Ten quantum particles joined as a tree with five leaves: bounds from springs

Ten distinguishable particles of mass 1 move in the two-dimensional continuum at zero total momentum. They are bonded along 1–2, 1–3, 2–6, 3–4, 3–5, 6–7, 6–9, 6–10, 7–8, and H = Σpᵢ²/2mᵢ + Σ_bonds v(r), with ħ = 1. Bound the ground-state energy E for v = ln r and v = r^(3/2).

Bounds are rounded outwards (lower ones down, upper ones up), and the constants in their formulas in the safe direction. Percentages come from the printed numbers.

If the kinetic energy is at least Σap², with each p conjugate to its bond, then E is at least the sum of the lowest levels e(a) of ap² + v. The naive split divides each particle's 1/2m equally among its bonds. Any springs kr²/2 on the bonds give a split that wastes nothing: if their ground state has ⟨r²⟩ = D on a bond, then a = kD²/2 and p = Σₗ⟨rₗ·r⟩pₗ/⟨r²⟩ (optimized Hall–Post). In the tables D, a and e are rounded down in turn, and sums count each bond of a row. For k = 1 the normal modes' z = ω² solve (z − 1)³(z³ − 8z² + 15z − 2)(z³ − 7z² + 13z − 5) = 0, and are 0.144, 0.519, 1, 1, 1, 2.31, 2.68, 4.17, 5.18, so Σω = ΣD ≈ 11.57.
bonds | naive a | D | a
1–2 | 1/4 + 1/4 = 1/2 | 1.268142 | 0.804092
1–3 | 1/4 + 1/6 = 5/12 | 1.247557 | 0.778199
2–6 | 1/4 + 1/8 = 3/8 | 1.211667 | 0.734068
3–4, 3–5 | 1/6 + 1/2 = 2/3 | 1.328124 | 0.881956
6–7 | 1/8 + 1/4 = 3/8 | 1.230318 | 0.756841
6–9, 6–10 | 1/8 + 1/2 = 5/8 | 1.303431 | 0.849466
7–8 | 1/4 + 1/2 = 3/4 | 1.353531 | 0.916023

For v = ln r, scaling gives e(a) ≥ 0.526508 + (ln a)/2. The best springs obey k ∝ 1/D, solved by iteration (0.1 s) and rounded.
bond | naive e | e at k = 1 | tuned k | D | a | e
1–2 | 0.1799 | 0.41748 | 0.93 | 1.31131 | 0.79958 | 0.41467
1–3 | 0.0887 | 0.40112 | 0.95 | 1.28550 | 0.78494 | 0.40543
2–6 | 0.0360 | 0.37193 | 1 | 1.22025 | 0.74450 | 0.37898
3–4 (×2) | 0.3237 | 0.46370 | 0.85 | 1.43759 | 0.87833 | 0.46164
6–7 | 0.0360 | 0.38720 | 0.97 | 1.25731 | 0.76670 | 0.39367
6–9 (×2) | 0.2915 | 0.44493 | 0.88 | 1.38543 | 0.84454 | 0.44202
7–8 | 0.3826 | 0.48265 | 0.82 | 1.48798 | 0.90777 | 0.47812
Summing over bonds gives E ≥ 1.9536 (naive), 3.87764 (k = 1) and 3.87819 (tuned k). Parabolas α + 0.671 kr²/2 that touch v lie above it, so envelope theory gives Σα + Σω ≤ −2.2378 + 10.9831 × √0.671, and E ≤ 6.7590. A Gaussian with variances sD has ⟨H⟩ ≤ 2.7458/s + 4.5 ln s + 1.8846, so E ≤ 4.1616 at s = 0.61. Write it as exp(−ρ²/4s). Any function of this hyperradius ρ sees at most −0.61018∇² + 9 ln ρ − 10.867 in 18 dimensions, the operator that reproduces those terms, so E ≤ 4.1206. On a tree, a product of two-body ground states has no cross terms, so E ≤ 9 e(1) ≤ 4.7386, as e(1) ≤ 0.526509.
Thus 3.87819 ≤ E ≤ 4.1206. Relative to ⟨T⟩ = 4.5, the three splits fall short by 48%, 5.4% and 5.4%, and the envelope misses by 59%. Tuning the springs closes under 1% of the gap left at k = 1.

For v = r^(3/2), scaling gives e(a) ≥ 1.88446 a^(3/7). The best springs obey k ∝ 1/D^(1/4), solved by iteration (0.1 s) and rounded.
bond | naive e | e at k = 1 | tuned k | D | a | e
1–2 | 1.400 | 1.716341 | 0.99 | 1.274182 | 0.803652 | 1.715938
1–3 | 1.294 | 1.692433 | 0.99 | 1.254676 | 0.779234 | 1.693397
2–6 | 1.237 | 1.650613 | 1 | 1.212893 | 0.735554 | 1.652044
3–4 (×2) | 1.583 | 1.785693 | 0.97 | 1.348000 | 0.881295 | 1.785120
6–7 | 1.237 | 1.672367 | 1 | 1.231989 | 0.758898 | 1.674314
6–9 (×2) | 1.540 | 1.757198 | 0.98 | 1.315989 | 0.848595 | 1.756426
7–8 | 1.665 | 1.814935 | 0.97 | 1.373219 | 0.914579 | 1.813708
Summing over bonds gives E ≥ 13.079 (naive), 15.632471 (k = 1) and 15.632493 (tuned k). Parabolas α + 1.5 kr²/2 that touch v lie above it, so envelope theory gives Σα + Σω ≤ 2.369 + 11.475 × √1.5, and E ≤ 16.423. A Gaussian with variances sD has ⟨H⟩ ≤ 2.86874/s + 16.9064 s^(3/4), so E ≤ 15.649 at s = 0.428. Functions of its hyperradius see at most −0.637498∇² + 1.95469 ρ^(3/2) in 18 dimensions, so E ≤ 15.646. On a tree, a product of two-body ground states has no cross terms, so E ≤ 9 e(1) ≤ 16.961, as e(1) ≤ 1.88447.
Thus 15.632493 ≤ E ≤ 15.646. Relative to the best upper bound, the three splits fall short by 16%, 0.086% and 0.086%, and the envelope misses by 5.0%. Tuning the springs closes under 1% of the gap left at k = 1.